Handy–Bessis bounds for the potential 1/r + 5r + 2r² (four dimensions, ℓ = 0)

A particle in four dimensions has H = ½p² + V(r), with V = 1/r + 5r + 2r² and ħ = m = 1. Its angular momentum is ℓ = 0. Bound the lowest level of this sector, E₀.

Bounds, including derived ones, are rounded outwards (lower ones down, upper ones up). Widths come from the printed numbers.

The reduced radial function u obeys −0.5u″ + Uu = Eu, with U = 0.375r⁻² + r⁻¹ + 5r + 2r², and vanishes at the origin like r^(3/2). The lowest state has no node, so μₜ = ∫rᵗ Gu dr, with G = r^(3/2), are the moments of a positive measure. For a test function Gh, (H − E)Gh = GR with
  R = −0.5h″ − 1.5r⁻¹h′ + (2r² + 5r + r⁻¹ − E)h.
At E = E₀, ∫GRu dr = 0. Taking h = rᵗ gives
  2μₜ₊₂ + 5μₜ₊₁ − Eμₜ + μₜ₋₁ − 0.5t(t + 2)μₜ₋₂ = 0
With μ₀ = 1, in terms of E, μ₁ and μ₋₁,
  μ₂ = 0.5E − 2.5μ₁ − 0.5μ₋₁
  μ₃ = −0.5 − 1.25E + 6.25μ₁ + 0.5Eμ₁ + 2μ₋₁
  μ₄ = 3.25 + 3.125E + 0.25E² − 16.125μ₁ − 2.5Eμ₁ − 5μ₋₁ − 0.25Eμ₋₁
  μ₅ = (−130 − 133E − 20E² + 725μ₁ + 150Eμ₁ + 4E²μ₁ + 204μ₋₁ + 26Eμ₋₁)/16

Their Hankel matrix must be positive, also when weighted by r⁻¹. For instance,
  μ₂ − μ₁² = 0.5E − 2.5μ₁ − 0.5μ₋₁ − μ₁² ≥ 0
  μ₁μ₃ − μ₂² = −0.25E² − 0.5μ₁ + 1.25Eμ₁ + 0.5Eμ₋₁ + 0.5Eμ₁² − 0.5μ₁μ₋₁ − 0.25μ₋₁² ≥ 0
Where that fails, some h has R > 0, which the integral above forbids at E₀. At E = 8.3,
  h = r² − 3r + 2.55
  h′ = 2r − 3
  h″ = 2
  R = 2r⁴ − r³ − 18.2r² + 38.65r − 28.165 + 7.05r⁻¹
R is positive for r > 0, with minimum 0.18 at r ≈ 0.696. As h > 0 too, the local energy E + R/h exceeds E, and E₀ > 8.3 (Barta).
At E = 12,
  h = r⁴ − 5r³ + 7.8r² − 2.3r − 2.2
  h′ = 4r³ − 15r² + 15.6r − 2.3
  h″ = 12r² − 30r + 15.6
  R = 2r⁶ − 5r⁵ − 21.4r⁴ + 95.4r³ − 126.5r² + 61.9r − 7.1 + 1.25r⁻¹
R is positive for r > 0, with minimum 0.065 at r ≈ 1.22. Here h changes sign at r ≈ 1.41. Kept only where h < 0, so that hR < 0, the test function is a trial state of energy below E, so E₀ < 12.
The table has the best bounds found as more moments are used, each with an exactly checked h. Diagonalization guides the search for E. The interval's width is relative to the first excitation energy in this sector, E₁ − E₀ ≈ 5.51.

moments up to | matrix size | E₀ | width | seconds
r² | 2 | ≥ 4.7 | — | 0.02
r⁴ | 3 | ≥ 8.7 | — | 0.02
r⁶ | 4 | [8.8, 11.4] | 0.47 | 0.03
r⁸ | 5 | [9.44, 9.81] | 0.067 | 0.03
r¹⁰ | 6 | [9.656, 9.78] | 0.023 | 0.03
r¹² | 7 | [9.669, 9.691] | 0.0040 | 0.04
r¹⁴ | 8 | [9.6771, 9.6801] | 5.4×10⁻⁴ | 0.05
r¹⁶ | 9 | [9.67929, 9.6801] | 1.5×10⁻⁴ | 0.06
r²⁰ | 11 | [9.679497, 9.6795128] | 2.9×10⁻⁶ | 0.09
r²⁴ | 13 | [9.67951068, 9.67951090] | 4.0×10⁻⁸ | 0.1

With moments up to r⁸: without the matrix weighted by r⁻¹, only E₀ ≥ 4.8 is found. Any positive factor may multiply both the measure and the test function, which changes the recursion. With moments up to r⁸, and factors scaled to the diagonalized state's size:

factor | E₀ | width
exp(−r) | [9.631, 9.91] | 0.051
exp(−3r) | [9.61, 9.697] | 0.016
exp(−6r) | [9.58, 9.692] | 0.020
exp(−0.6r²) | [9.661, 9.713] | 0.0094
exp(−1.4r²) | ≤ 9.67993 | —
exp(−4r²) | ≤ 10.16 | —

With the factor exp(−0.6r²),
  R = −0.5h″ + (1.2r − 1.5r⁻¹)h′ + (1.28r² + 5r + 2.4 + r⁻¹ − E)h
  1.28μₜ₊₂ + 5μₜ₊₁ + [1.2(t + 2) − E]μₜ + μₜ₋₁ − 0.5t(t + 2)μₜ₋₂ = 0
At E = 9.65,
  h = r⁶ − 6r⁵ + 10r⁴ + 6r³ − 28.9r² + 10.4r + 16.06
  h′ = 6r⁵ − 30r⁴ + 40r³ + 18r² − 57.8r + 10.4
  h″ = 30r⁴ − 120r³ + 120r² + 36r − 57.8
  R = 1.28r⁸ − 2.68r⁷ − 17.25r⁶ + 66.18r⁵ − 61.492r⁴ − 38.088r³ + 98.7218r² − 56.52r + 9.565 + 0.46r⁻¹
R is positive for r > 0, with minimum 0.026 at r ≈ 1.22. Also h > 0, so E₀ > 9.65.
At E = 9.74,
  h = r⁴ − 5.2r³ + 8.86r² − 3.4r − 2.94
  h′ = 4r³ − 15.6r² + 17.72r − 3.4
  h″ = 12r² − 31.2r + 17.72
  R = 1.28r⁶ − 1.656r⁵ − 17.1992r⁴ + 60.396r³ − 81.7316r² + 54.036r − 17.2604 + 2.16r⁻¹
R is positive for r > 0, with minimum 0.016 at r ≈ 0.914. Here h changes sign at r ≈ 1.94, so E₀ < 9.74.

moments up to | E₀ with this factor | width | seconds
r² | ≥ 7.0 | — | 0.01
r⁴ | [9.19, 12.4] | 0.58 | 0.02
r⁶ | [9.39, 9.719] | 0.060 | 0.03
r⁸ | [9.661, 9.713] | 0.0094 | 0.03
r¹⁰ | [9.6786, 9.6810] | 4.4×10⁻⁴ | 0.03
r¹² | [9.67918, 9.679546] | 6.6×10⁻⁵ | 0.04
r¹⁴ | [9.679502, 9.679526] | 4.4×10⁻⁶ | 0.05
r¹⁶ | [9.67951058, 9.6795116] | 1.9×10⁻⁷ | 0.06

Together, these bounds put E₀ in [9.67951068, 9.67951090]. E₀ is concave in the coefficient of r² in V, with slope ⟨r²⟩. The same method gives E₀ ≥ 9.4559578 at 1.7 and E₀ ≥ 9.8944083 at 2.3. The chords to E₀ ≤ 9.67951090 at 2 put ⟨r²⟩ in [0.716, 0.746], and diagonalization gives 0.730.

Perturbation theory about the Coulomb potential −4.5/r, whose lowest state is r^(3/2) exp(−3r), multiplies that state by 1 + h₁ + h₂ + …, with
  h₁ = (33r − 10r² − 2r³)/9
  h₂ = (81785r² − 56540r³ − 765r⁴ + 3816r⁵ + 360r⁶)/14580
Its partial sums, of the terms as rounded, compare with the best bounds on E₀ as follows.

order | energy term | sum | (sum − nearer bound)/(E₁ − E₀)
0 and 1 | 197/18 ≈ 10.944 | 10.944 | 0.23
2 | −3311/1458 ≈ −2.271 | 8.673 | −0.18
3 | 98540/59049 ≈ 1.669 | 10.342 | 0.12
4 | ≈ −1.180 | 9.162 | −0.094
5 | ≈ 2.801 | 11.963 | 0.41
6 | ≈ −21.640 | −9.677 | −3.5

Let E* be the lowest level for ℓ = 1. With test functions r^(5/2) exp(−0.6r²) h,
  R = −0.5h″ + (1.2r − 2.5r⁻¹)h′ + (1.28r² + 5r + 3.6 + r⁻¹ − E)h
  1.28μₜ₊₂ + 5μₜ₊₁ + [1.2(t + 3) − E]μₜ + μₜ₋₁ − 0.5t(t + 4)μₜ₋₂ = 0
  μ₂ = (−90 + 25E − 125μ₁ − 25μ₋₁)/32
  μ₃ = (10450 − 3125E + 11785μ₁ + 800Eμ₁ + 5125μ₋₁)/1024
  μ₄ = (−720650 + 198625E + 20000E² − 898725μ₁ − 200000Eμ₁ − 520625μ₋₁ − 20000Eμ₋₁)/32768
At E = 12,
  h = r² − 4r + 4.3
  h′ = 2r − 4
  h″ = 2
  R = 1.28r⁴ − 0.12r³ − 20.496r² + 51.3r − 46.12 + 14.3r⁻¹
R is positive for r > 0, with minimum 0.088 at r ≈ 0.882. Also h > 0, so E* > 12.
At E = 12.55,
  h = r⁴ − 5.4r³ + 9.2r² − 2.6r − 4.44
  h′ = 4r³ − 16.2r² + 18.4r − 2.6
  h″ = 12r² − 32.4r + 18.4
  R = 1.28r⁶ − 1.912r⁵ − 19.374r⁴ + 72.562r³ − 100.3432r² + 63.85r − 18.062 + 2.06r⁻¹
R is positive for r > 0, with minimum 0.033 at r ≈ 1.10. Here h changes sign at r ≈ 2.03, so E* < 12.55.
Moments up to r¹⁶ put E* in [12.41830900, 12.4183106], and E* − E₀ in [2.73879810, 2.73879992].